The low levels of Be₂He₂H¹²⁺ as a piece of the diamond lattice

Nuclei 1–5, of charges 4, 2, 1, 2, 4, are fixed at (0,2,1), (1,1,0), (2,0,1), (3,1,2) and (4,2,1), in units of 0.6/√3. An electron in ℝ³, at distances r₁, …, r₅ from them, has H = −½Δ − 4/r₁ − 2/r₂ − 1/r₃ − 2/r₄ − 4/r₅ in atomic units. Which levels lie below −9.68, and in what order?

Bounds are rounded outwards (lower ones down, upper ones up). Gaps come from the printed bounds.

The point group C₂ makes the sites within {1,5} and {2,4} equivalent. Its 2 symmetry sectors are named here by a function that belongs to each, about the centroid, (s) being the invariant one. The second level of (s) is called 2(s). One s orbital on each of the 5 sites spans 3×(s) and 2×(x), and the 15 p orbitals span 7×(s) and 8×(x).

The table gives the distances Rᵢⱼ and, from their unrounded values, the potential of the other charges Zⱼ and ⟨H⟩ (rounded up) in each nucleus's own 1s orbital.
site | to 1 | to 2 | to 3 | to 4 | to 5 | Σ Zⱼ/Rᵢⱼ | 1s energy
1 | 0 | 0.6 | 0.980 | 1.15 | 1.39 | 8.98 | −16.8
2 | 0.6 | 0 | 0.6 | 0.980 | 1.15 | 13.9 | −13.9
3 | 0.980 | 0.6 | 0 | 0.6 | 0.980 | 14.8 | −9.84

By Birman–Schwinger, the levels below −(4.4)²/2 are as many as the eigenvalues above 4.4 of Σ ZᵢPᵢₙ/n, where Zᵢ is site i's charge and Pᵢₙ projects on its shell n of Sturmians (hydrogen orbitals with exponent 4.4) in the inner product of −½Δ + 9.68. Past shell N, replacing 1/n by 0 can only lower that count, and by 1/(N+1) only raise it. The larger count is finite once 13/(N+1) < 4.4, from N = 2 on. Interval arithmetic gives these numbers of levels in each sector, and of states in all:
N | (s) | (x) | states | time
2 | 1–11 | 1–10 | 2–21 | 9 ms
3 | 1–5 | 1–3 | 2–8 | 10 ms
4 | 2–3 | 2–3 | 4–6 | 10 ms
6 | 3 | 2 | 5 | 50 ms
So exactly 5 states, not counting spin, lie below −9.68.

Moving the exponent from 4.4 until a count changes encloses each level E.
level | N=4 (80 ms) | N=6 (0.2 s) | N=10 (2.2 s) | functions | last gap/(−E)
1(s) | [−19.2, −16.5] | [−18.40, −17.62] | [−18.16, −17.95] | 965 | 1%
2(s) | [−14.1, −10.9] | [−13.28, −12.29] | [−12.99, −12.74] | 965 | 2%
3(s) | [−10.6, −8.3] | [−10.31, −9.92] | [−10.216, −10.148] | 965 | 0.7%
1(x) | [−18.7, −14.3] | [−17.6, −16.2] | [−17.16, −16.85] | 960 | 2%
2(x) | [−12.2, −10.4] | [−11.69, −11.23] | [−11.556, −11.469] | 960 | 0.8%
Of 6 pairs of levels in different sectors, these columns order 3, 6 and 6. N = 10 proves 1(s) < 1(x) < 2(s) < 2(x) < 3(s).

The first excitation, to 1(x), costs between 0.790 and 1.31.

With all lengths times 0.5, N = 10 gives 1(s) in [−28.748, −28.693], 1(x) in [−22.36, −22.23], 2(s) in [−15.789, −15.749], 2(x) in [−15.234, −15.214] and 3(s) in [−11.819, −11.800]. So these levels have the same order at both sizes.